A one-dimensional cluster A₃B₂ with contact forces

The real line holds three bosons A of mass 5 and two bosons B of mass 2. H = Σpᵢ²/2mᵢ + Σgᵢⱼδ(xᵢ − xⱼ) over ten pairs (ħ = 1), where g(AA) = −2, g(AB) = −4 and g(BB) = 1. Is A₃B₂ stable, and where is the bottom E of its spectrum?

Decimal bounds, including those on the margin of stability, are rounded outwards (lower ones down, upper ones up). Percentages come from the printed bounds.

A pair of reduced mass μ has the cusp exp(−κ|x|), with κ = −μg: κ(AA) = 2 × 5/2 = 5, κ(AB) = 4 × 10/7 = 40/7 and κ(BB) = −1 × 1 = −1. So A₂ is bound at −½ × 5 × 2 = −5 and AB is bound at −½ × 40/7 × 4 = −80/7.

Hall–Post: the internal kinetic energy is the sum of the pairs' relative ones with weights (mᵢ + mⱼ)/19, and each weight divides that pair's energy. Dropping the BB repulsion leaves E ≥ −3 × 5/(10/19) − 6 × (80/7)/(7/19) = −21033/98 ≥ −214.6225.

Barta: E is at least the least Hψ/ψ of any positive ψ. The product ψ of the ten cusps cancels every δ, and decays in each gap at the rate a = Σκ of the pairs spanning it. With vᵢ = −∂ᵢ ln ψ/mᵢ, the six orderings up to reflection have
ordering | a | v | Hψ/ψ = −Σ½mv² | probability
AAABB | 150/7, 230/7, 240/7, 113/7 | −30/7, −16/7, −2/7, 127/14, 113/14 | −2250/49 − 640/49 − 10/49 − 16129/196 − 12769/196 = −20249/98 | 0.1501
AABAB | 150/7, 230/7, 183/7, 113/7 | −30/7, −16/7, 47/14, 2, 113/14 | −2250/49 − 640/49 − 2209/196 − 10 − 12769/196 = −14249/98 | 0.1968
AABBA | 150/7, 230/7, 183/7, 150/7 | −30/7, −16/7, 47/14, 33/14, 30/7 | −2250/49 − 640/49 − 2209/196 − 1089/196 − 2250/49 = −11929/98 | 0.1483
ABAAB | 150/7, 183/7, 183/7, 113/7 | −30/7, −33/14, 0, 2, 113/14 | −2250/49 − 1089/196 − 10 − 12769/196 = −12409/98 | 0.2474
ABABA | 150/7, 183/7, 183/7, 150/7 | −30/7, −33/14, 0, 33/14, 30/7 | −2250/49 − 1089/196 − 1089/196 − 2250/49 = −10089/98 | 0.0932
BAAAB | 113/7, 183/7, 183/7, 113/7 | −113/14, −2, 0, 2, 113/14 | −12769/196 − 10 − 10 − 12769/196 = −14729/98 | 0.1642
The least value, in AAABB, proves E ≥ −20249/98 ≥ −206.6225. The probabilities go as 1/Πa, halved for ABABA and BAAAB with no separate mirror image, and averaging with their unrounded values gives E ≤ −143.2803.

The v need not be a gradient. Squaring ∂ᵢ + mᵢvᵢ proves E ≥ −max Σ½mv² whenever the separation speeds of two neighbours, before and after their exchange, add up to at least −2g: 4 for AA, 8 for AB and −2 for BB. The optimum rounds to this, with v reversed and negated in mirror images.
ordering | v | Σ½mv²
AAABB | −3.88, −1.88, 0.12, 7.54, 6.54 | 146.1312
AABAB | −4.4, −2.4, 2.26, 2.84, 7.62 | 146.136
AABBA | −4.54, −2.54, 2.93, 1.93, 5.15 | 146.27405
ABAAB | −4.93, −2.87, 0.47, 2.47, 7.84 | 146.26925
ABABA | −5.16, −2.53, 0, 2.53, 5.16 | 145.9298
BAAAB | −7.94, −2, 0, 2, 7.94 | 146.0872
In ABAAB, for instance, AB has 2.06 + 5.94 = 8 with BAAAB, BA has 3.34 + 4.66 = 8 with AABAB, AA has 2 × 2 = 4 and AB has 5.37 + 2.63 = 8 with ABABA. Hence E ≥ −146.27405.

For an upper bound, let the rate in a gap depend freely on the two groups that it separates: a = 22.7 for A–A₂B₂, 15.4 for B–A₃B, 33.1 for A₂–AB₂, 27.7 for AB–A₂B and 31.1 for B₂–A₃.
ordering | probability | v | Σ½mv² | contacts Σga
AAABB | 0.1764 | −4.54, −2.08, 0.4, 7.85, 7.7 | 183.7 | −45.4 − 66.2 − 124.4 + 15.4 = −220.6
AABAB | 0.1980 | −4.54, −2.08, 2.7, 2.46, 7.7 | 144.1 | −45.4 − 132.4 − 110.8 − 61.6 = −350.2
AABBA | 0.1343 | −4.54, −2.08, 2.7, 2.5, 4.54 | 127.4 | −45.4 − 132.4 + 27.7 − 90.8 = −240.9
ABAAB | 0.2366 | −4.54, −2.5, 0, 2.46, 7.7 | 132.2 | −90.8 − 110.8 − 55.4 − 61.6 = −318.6
ABABA | 0.0803 | −4.54, −2.5, 0, 2.5, 4.54 | 115.6 | −90.8 − 110.8 − 110.8 − 90.8 = −403.2
BAAAB | 0.1744 | −7.7, −2.46, 0, 2.46, 7.7 | 148.8 | −61.6 − 55.4 − 55.4 − 61.6 = −234
The unrounded entries give E ≤ −144.6266, and sums of 3, 8 and 24 such functions, with identical particles told apart and then symmetrized, give −144.8897, −145.1237 and −145.2209 (5.8 s).

Against E ≤ −145.2209, relative gaps are 48% for Hall–Post, 42% for Barta and 0.65% for the unrounded v, whose bound is −146.1589 (20 ms). Dropping the BB repulsion lowers that to −152.756. Uncertified, the optimum's multipliers (and the trial state) give probability 0.225 (0.235) to ABAAB, 0.201 (0.204) to AABAB and 0.211 (0.190) to AAABB, the trial state's three likeliest orderings, while ⟨δ⟩ is 10.88 (11.09) for AA, 9.72 (9.59) for AB and 6.29 (6.36) for BB.

The same bound on the fragments gives thresholds of at least −83.2159 for B + A₃B, at least −68.5325 for A + A₂B₂, at least −49.0524 for AB + A₂B, at least −25.8042 for A₂ + AB₂ and −20 for B₂ + A₃. So A₃B₂ is stable, by at least 62.0050, or about 43% of |E|.